Delsarte–Yudin and Cohn–Woo three-point bounds for 26 axes on ℝP⁷ with the Yukawa repulsion exp(−1.5r)/r

N = 26 undirected axes in ℝ⁸ act as classical particles. Two at an angle θ have the distance r = sin θ. The energy E sums exp(−1.5r)/r over all 325 pairs, and E₀ is its minimum.

Bounds are rounded outwards (lower ones down, upper ones up). The percentages that pairs and triples leave or close come from the printed bounds.

Write exp(−1.5r)/r as f(t), with t = cos²θ. The zonal polynomials of ℝP⁷ are P₁ = (8t − 1)/7, P₂ = (40t² − 20t + 1)/21, P₃ = (896t³ − 840t² + 180t − 5)/231, P₄ = (3840t⁴ − 5376t³ + 2240t² − 280t + 5)/429, … By the addition theorem, each structure factor S_k = 1 + (1/13) Σ_pairs P_k(t) is a sum of squares. For h = Σ c_k P_k,
E = 338 c₀ − 13 h(1) + Σ_pairs (f − h) + 13 Σ_(k≥1) c_k S_k,
so E₀ ≥ 338 c₀ − 13 h(1) if h ≤ f and c₁, c₂, … ≥ 0.

Where should h touch f? The uniform moments are ⟨t^j⟩ = 1/8, 3/80, … If S₁ to S_m vanished, a particle's 25 partners would have Σ t^j = 26⟨t^j⟩ − 1 = 9/4, −1/40, … up to j = m. Rule m, the Gauss or Radau quadrature for these sums, puts w partners at each root t of a polynomial. As f's derivatives are nonnegative, its Hermite interpolant there is an h ≤ f. Each has c_k ≥ 0, and proves E₀ ≥ 13 Σ w f. The last column is the rule's own 1 + Σ w P_(m+1)(t), which no real configuration can make negative. All entries are calculated from the unrounded t and w.
m | polynomial | t (w) | f(t) | lower bound | S_(m+1)
1 | 100t − 9 | 0.090 (25) | 0.2506 | 81.456 | 0.43
At m = 2, the rule has a root outside (0, 1). Rule 1 has S₃ = 1.5, S₄ = 0.67, S₅ = 1.1, S₆ = 0.97, S₇ = 0.96, and nothing negative up to k = 12, so by duality those degrees add nothing.

The tangent at t = 0.1 is, to 5 decimals,
h = 0.25402 + 0.34194(t − 0.1)
= 0.21983 + 0.34194t
= 0.26257 + 0.2992 P₁.
Here f − h = (t − 0.1)² f⁽²⁾(ξ)/2 ≥ 0, h(1) = 0.56177 and E₀ ≥ 81.44.

Rule 1 needs equiangular axes with Σ_z (x·z)(z·y) = (13/4) x·y. Among the 24 triangles on a pair, positive minus negative products of cosines would number (5/4)/√t = 4.1667, so 14.083 would be positive, which isn't an integer. About one particle, each of its partners would see others at azimuthal cosines 0.231 (×14.083), −0.429 (×9.917), so (from the unrounded values) their structure factors on S⁶ would start 0, 0, 0.59, 0.38, 1.68, 1.51.

For three distinct particles x, y, z let u = x·y, v = x·z, p = y·z − uv and q = (1 − u²)(1 − v²). The zonal polynomials of the azimuths about x become Q₀ = 1, Q₁ = p, Q₂ = (7p² − q)/6, Q₃ = (3p³ − pq)/2, Q₄ = (33p⁴ − 18p²q + q²)/16, Q₅ = (143p⁵ − 110p³q + 15pq²)/48, … Averaged over triples, for i, j of the parity of k, M_k[i, j] = 24⟨u^i v^j Q_k⟩ + ⟨u^(i+j) (1 − u²)^k⟩ is positive semidefinite, by the same addition theorem, and the Gram determinant requires q ≥ p². A semidefinite program adds this up to total degree D, and interval arithmetic verifies its bound (D = 20 lost precision and is left out).
D | moments | nearest shells t (w) with w > 0.06, uncertified | lower bound | seconds
8 | 14 | 0.09 (25) | no gain | 0.2
12 | 33 | 0.09 (25) | no gain | 0.2
16 | 63 | 0.09 (25) | no gain | 0.6

The best of 1000 numerical descents has, numerically, 4 kinds of site (12 + 9 + 4 + 1), with t from 0.034 to 0.185. Its verified energy gives 81.456 ≤ E₀ ≤ 81.575. Random positions average 89.903, so the correlation energy (the amount that the upper bound saves) is 8.328. Pairs alone leave 1.4% of the correlation energy. Triples close 0% of that at D = 8, 0% at D = 12 and 0% at D = 16, leaving 1.4%.